A wire network of seven cells at flux 1/5 per square

1 2 · ·
3 4 5 5
6 7 5 5

Equal digits mark the unit squares of one cell, and thin wires follow the cells' outlines. With f = 1/5 flux quanta per square, bound the lowest eigenvalue λ of (−i d/ds − a)², where a is the vector potential along a wire and junctions are Kirchhoff. In a superconductor, λ sets the Little–Parks shift of Tc.

Bounds are rounded outwards (lower ones down, upper ones up). Percentages come from the printed bounds.

From the picture's lower left corner, the junctions are at A(1, 3), B(0, 2), C(1, 2), D(2, 2), E(0, 1), F(1, 1), G(2, 1), H(1, 0), I(2, 0). A ring of length P whose flux is δ from an integer costs at least (2πδ/P)². Share out each wire's kinetic energy among rings:

cells enclosed | wires | P | flux | level | share | share×level ≥
1, 2 | AB AD BC CD | 6 | 2/5 | 4π²/225 | 1/4 | 0.0438
2, 4 | AC AD CF DG FG | 6 | 2/5 | 4π²/225 | 1/4 | 0.0438
3, 6 | BC BE CF EH FH | 6 | 2/5 | 4π²/225 | 1/4 | 0.0438
6, 7 | EF EH FG GI HI | 6 | 2/5 | 4π²/225 | 1/4 | 0.0438
2, 4, 5, 7 | AC AD CF DI FH HI | 12 | 7/5 | π²/225 | 1/2 | 0.0219
3, 4, 5, 6 | BC BE CD DI EH FG FH GI | 14 | 7/5 | 4π²/1225 | 1/4 | 0.0080
3, 4, 5, 6, 7 | BC BE CD DI EH HI | 12 | 8/5 | π²/225 | 1/4 | 0.0109

No wire's shares may exceed 1 in all, and each wire collects share×level from every ring through it. The phase θ is for later.

wire | cells beside it | ℓ | θ = 2πf∫x dy | share used | cost per probability
AB | 1 | 2 | 0 | 1/4 | 0.0438
AC | 1, 2 | 1 | −2π/5 | 3/4 | 0.0438 + 0.0219 = 0.0657
AD | 2 | 2 | −4π/5 | 1 | 0.0438 + 0.0438 + 0.0219 = 0.1095
BC | 1, 3 | 1 | 0 | 1 | 0.0438 + 0.0438 + 0.0080 + 0.0109 = 0.1065
BE | 3 | 1 | 0 | 3/4 | 0.0438 + 0.0080 + 0.0109 = 0.0627
CD | 2, 4 | 1 | 0 | 3/4 | 0.0438 + 0.0080 + 0.0109 = 0.0627
CF | 3, 4 | 1 | −2π/5 | 1 | 0.0438 + 0.0438 + 0.0219 = 0.1095
DG | 4, 5 | 1 | −4π/5 | 1/4 | 0.0438
DI | 5 | 6 | −16π/5 | 1 | 0.0219 + 0.0080 + 0.0109 = 0.0408
EF | 3, 6 | 1 | 0 | 1/4 | 0.0438
EH | 6 | 2 | 0 | 1 | 0.0438 + 0.0438 + 0.0080 + 0.0109 = 0.1065
FG | 4, 7 | 1 | 0 | 3/4 | 0.0438 + 0.0438 + 0.0080 = 0.0956
FH | 6, 7 | 1 | −2π/5 | 1 | 0.0438 + 0.0219 + 0.0080 = 0.0737
GI | 5, 7 | 1 | −4π/5 | 1/2 | 0.0438 + 0.0080 = 0.0518
HI | 7 | 1 | 0 | 1 | 0.0438 + 0.0219 + 0.0109 = 0.0766

The cheapest wire bounds the whole, so λ ≥ 0.0408, set by DI. From above, London's trial state has constant modulus. If its phase winds (0, 0, 0, 0, 1, 0, 0) times around the cells, its loop currents 2πj obey Kirchhoff's equations, with lengths as resistances and winding − flux as the source:

4j₁ − j₂ − j₃ = −1/5
−j₁ + 4j₂ − j₄ = −1/5
−j₁ + 4j₃ − j₄ − j₆ = −1/5
−j₂ − j₃ + 4j₄ − j₅ − j₇ = −1/5
−j₄ + 8j₅ − j₇ = 1 − 4/5
−j₃ + 4j₆ − j₇ = −1/5
−j₄ − j₅ − j₆ + 4j₇ = −1/5

Thus j ≈ (−0.1148, −0.1152, −0.1441, −0.1462, −0.0079, −0.1154, −0.1174), and Σj×(right side) ≈ 0.1490. Times 4π², over the total length 23, this gives λ ≤ 0.2558. The windings (0, 0, 1, 0, 1, 0, 0) give the next-lowest value, 0.3213.

Solving on each wire gives an exact count. The levels below k² number Σ⌊kℓ/π⌋ plus the negative pivots of the Hermitian matrix with diagonal Σ cot kℓ and off-diagonals −Σexp(iθ)/sin kℓ.

Here every kℓ is below π, so only the pivots count.

k | pivots, A to I | count
0.3635 | 4.88, 5.92, 7.17, 3.85, 4.63, 7.22, 4.81, 4.42, 0.0030 | 0
0.3636 | 4.88, 5.92, 7.17, 3.84, 4.62, 7.22, 4.80, 4.42, −0.0010 | 1

The count gives 0.132132 ≤ λ ≤ 0.132205. The rings reach 31% of that upper bound, and London's exceeds it by 93%.

The three methods at this and other fields:

flux f | rings' bound, best shares | λ | London's bound | windings
1/16 | 0.0322 | 0.0489 to 0.0490 | 0.0510 | (0, 0, 0, 0, 0, 0, 0)
1/8 | 0.0698 | 0.118 to 0.119 | 0.128 | (0, 0, 0, 0, 1, 0, 0)
3/16 | 0.0619 | 0.132 to 0.133 | 0.225 | (0, 0, 0, 0, 1, 0, 0)
1/5 | 0.0415 | 0.132132 to 0.132205 | 0.256 | (0, 0, 0, 0, 1, 0, 0)
1/4 | 0.0881 | 0.137 to 0.138 | 0.342 | (0, 0, 0, 1, 1, 0, 0)
3/8 | 0.118 | 0.184 to 0.185 | 0.494 | (0, 1, 1, 0, 2, 0, 0)
1/2 | 0.0986 | 0.146 to 0.147 | 0.411 | (0, 1, 1, 0, 2, 0, 1)